Choosing moments to bound the energy of a seven-site cluster with 10 bonds in the Hubbard model

The seven sites have one orbital each, and the 10 bonds are 1–2–3–4, 5–6–7, 1–3, 1–4, 1–5, 1–6 and 2–4. The Hamiltonian is H = −Σ tᵢⱼhᵢⱼ + U Σ nᵢ↑nᵢ↓, where hᵢⱼ = Σσ (c†ᵢσ cⱼσ + h.c.) hops along a bond. The hopping tᵢⱼ is −1.5 on 1–6, and −1 on the other bonds, with U = 3.

E₀ is the lowest energy of this finite lattice model with four electrons. Which of nine families of constraints raise a lower bound on it most cheaply?

Bounds are rounded outwards (lower ones down, upper ones up). Unless stated otherwise, gaps and percentages come from the printed numbers.

The one-electron levels are −2.110, −1.150, −1 (twice), 0.144, 1.657 and 3.458, so four free electrons close a shell below a gap of 0.150, at a total of −6.52. With the interaction, the best determinant found, with Sᶻ = 1, gives E₀ ≤ −5.2898, and a Lanczos vector of spin 1 over 441 determinants gives E₀ ≤ −5.4181. Their difference, 0.1283, serves as the correlation energy.

A ground state makes the matrix ⟨A†B⟩ positive semidefinite for A, B in any list of operators, and has ⟨A†(Σnᵢ − 4)⟩ = 0, so the least ⟨H⟩ under these conditions is a lower bound. The first list has 1, cᵢσ, nᵢ, nᵢ↑nᵢ↓, cᵢ↑cᵢ↓, the spins Sᵢ and their adjoints. Averaging over spin rotations and the six permutations of the sites that preserve H leaves 86 unknown moments, and the bound is −6.3887. No state has the optimal moments found. They make site 6 empty, single and double with probabilities p₀ = 0.000, p₁ = 1.000 and p₂ = 0.000, for which Cauchy–Schwarz limits √(⟨h₁₆⟩² + ⟨h₅₆⟩² + ⟨h₆₇⟩²) to √(8p₁)(√p₀ + √p₂) = 0.00, yet they have √(1.149² + 0.772² + 1.261²) = 1.87.

At site 2 the equations of motion are
  [c₂↑, H] = c₁↑ + c₃↑ + c₄↑ + 3n₂↓c₂↑,
  [n₂↓c₂↑, H] = 3n₂↓c₂↑ + (n₂↓c₁↑ − S⁻₂c₁↓ + c†₁↓c₂↑c₂↓) + (n₂↓c₃↑ − S⁻₂c₃↓ + c†₃↓c₂↑c₂↓) + (n₂↓c₄↑ − S⁻₂c₄↓ + c†₄↓c₂↑c₂↓).
They suggest some of these nine candidates, each taken together with adjoints, spin-rotated images and i ↔ j:
- Hubbard operators: nᵢ↓cᵢ↑ on the 7 sites
- bond hops: c†ᵢσ cⱼσ′ on the 10 bonds
- spin-dressed electrons: Sᶻᵢcⱼ↑ + S⁻ᵢcⱼ↓ on the 10 bonds
- charge-dressed electrons: nᵢcⱼ↑ on the 10 bonds
- exchange operators: Sᵢ·Sⱼ on the 10 bonds
- assisted hops: Σσ (nᵢ,−σ − ½)c†ᵢσ cⱼσ on the 10 bonds
- distant hops: c†ᵢσ cₖσ′ on the 8 pairs i, k two bonds apart
- distant pairs: cᵢσ cₖσ′ on the 8 pairs i, k two bonds apart
- three-site density matrices: ρ ⪰ 0 on the 13 connected triples

Each round tries every candidate left. The table gives the share of the remaining gap that it closes, and in brackets the moments that it adds. Of those that close at least 2% and a third of the round's largest share, the best per added moment is kept. A row ends when its family is kept. We stop after six rounds. Figures for sets whose bounds aren't printed use unrounded values.

candidate | round 1 | round 2 | round 3 | round 4 | round 5 | round 6
Hubbard operators | 58% (32)
bond hops | 84% (113) | 64% (102) | 15% (78) | 9% (60) | 8% (42) | 32% (86)
spin-dressed electrons | 0% (106) | 78% (116)
charge-dressed electrons | 37% (103) | 42% (113) | 35% (154)
exchange operators | 0% (54) | 0% (54) | 1% (48) | <0.1% (40) | 0.2% (22) | 7% (49)
assisted hops | 43% (223) | 32% (202) | 8% (192) | 6% (148) | 18% (66)
distant hops | 4% (80) | 0.3% (72) | 1% (56) | <0.1% (44) | 0.1% (44) | 9% (110)
distant pairs | 3% (40) | 0.3% (32) | 0.4% (32) | 0.4% (32) | 0% (28) | 0% (28)
three-site density matrices | 80% (431) | 67% (402) | 55% (330) | 61% (263)

round | added | moments | largest block | seconds for the kept set | E₀ ≥ | gap/correlation energy
1 | Hubbard operators | 118 | 12 | 0.05 | −5.8255 | 318%
2 | spin-dressed electrons | 234 | 27 | 0.1 | −5.5080 | 70%
3 | charge-dressed electrons | 388 | 42 | 0.2 | −5.4764 | 45%
4 | three-site density matrices | 651 | 42 | 0.5 | −5.4411 | 18%
5 | assisted hops | 717 | 42 | 0.8 | −5.4370 | 15%
6 | bond hops | 803 | 57 | 0.9 | −5.4310 | 10%

The spin-dressed electrons work together with the Hubbard operators: they raise the bound by under 0.001 in round 1, but by 0.3175 in round 2. Once the spin-dressed electrons are in, the gain from three-site density matrices falls from 0.272 to 0.049. Leaving one family out of the final set multiplies its gap by 2.0 (Hubbard operators), 2.7 (spin-dressed electrons), 1.43 (charge-dressed electrons), 2.2 (three-site density matrices), 1.64 (assisted hops) and 1.47 (bond hops).

Here are some uncertified moments of the optima found, beside the symmetry-averaged trial state's. Spin correlations are left out where the energy needn't fix them yet.

moment | round 1 | round 2 | round 6 | trial state
⟨n₁⟩ | 0.834 | 0.749 | 0.758 | 0.759
⟨n₂⟩ | 0.531 | 0.711 | 0.708 | 0.720
⟨n₅⟩ | 0.478 | 0.128 | 0.089 | 0.054
⟨n₆⟩ | 0.761 | 0.692 | 0.710 | 0.712
⟨n₇⟩ | 0.334 | 0.296 | 0.318 | 0.316
⟨n₁↑n₁↓⟩ | 0.027 | 0.057 | 0.063 | 0.063
⟨n₂↑n₂↓⟩ | 0.001 | 0.001 | 0.002 | 0.003
⟨n₅↑n₅↓⟩ | 0.000 | 0.000 | 0.001 | 0.001
⟨n₆↑n₆↓⟩ | 0.019 | 0.050 | 0.061 | 0.063
⟨n₇↑n₇↓⟩ | 0.002 | 0.003 | 0.004 | 0.004
⟨h₁₂⟩ | −0.471 | −0.406 | −0.404 | −0.393
⟨h₁₅⟩ | −0.565 | −0.192 | −0.141 | −0.109
⟨h₁₆⟩ | −1.025 | −1.178 | −1.214 | −1.234
⟨h₂₃⟩ | −0.330 | −0.544 | −0.541 | −0.561
⟨h₅₆⟩ | −0.480 | −0.147 | −0.120 | −0.098
⟨S₁·S₂⟩ | – | 0.046 | 0.056 | 0.053
⟨S₁·S₅⟩ | – | 0.005 | 0.001 | −0.001
⟨S₁·S₆⟩ | – | −0.253 | −0.261 | −0.270
⟨S₂·S₃⟩ | – | 0.069 | 0.098 | 0.107

The mean occupations per one-electron orbital, each rounded on its own, are:

level | round 1 | round 2 | round 6 | trial state
−2.110 | 1.670 | 1.693 | 1.729 | 1.731
−1.150 | 0.929 | 0.307 | 0.261 | 0.219
−1.000 | 0.696 | 0.984 | 0.979 | 1.000
0.144 | 0.005 | 0.014 | 0.025 | 0.024
1.657 | 0.002 | 0.011 | 0.017 | 0.016
3.458 | 0.001 | 0.007 | 0.010 | 0.010

With the multipliers checked in interval arithmetic, the families kept give −5.4310 ≤ E₀ ≤ −5.4181. For other values of U, here is the bracket with the first list and Hubbard operators, and the share of it that one more family closes.

U | −8 | −2 | 1 | 2 | 4 | 8 | 16
E₀ ≤ | −18.415 | −8.797 | −5.888 | −5.595 | −5.306 | −5.259 | −5.259
E₀ ≥ | −19.033 | −9.127 | −6.033 | −5.894 | −5.787 | −5.723 | −5.690
bond hops | 42% | 49% | 57% | 64% | 62% | 76% | 82%
spin-dressed electrons | 34% | 53% | 82% | 78% | 76% | 85% | 88%
charge-dressed electrons | 72% | 63% | 61% | 48% | 39% | 43% | 46%
exchange operators | 0% | 0% | 0% | 0% | 0% | 0% | 0%
assisted hops | 40% | 31% | 22% | 29% | 34% | 46% | 52%
distant hops | 0% | 0% | 0% | 0.3% | 0.3% | 0.4% | 0.3%
distant pairs | 0% | 0% | 0% | 0.3% | 0.3% | 0.3% | 0.2%
three-site density matrices | 68% | 72% | 76% | 64% | 71% | 76% | 75%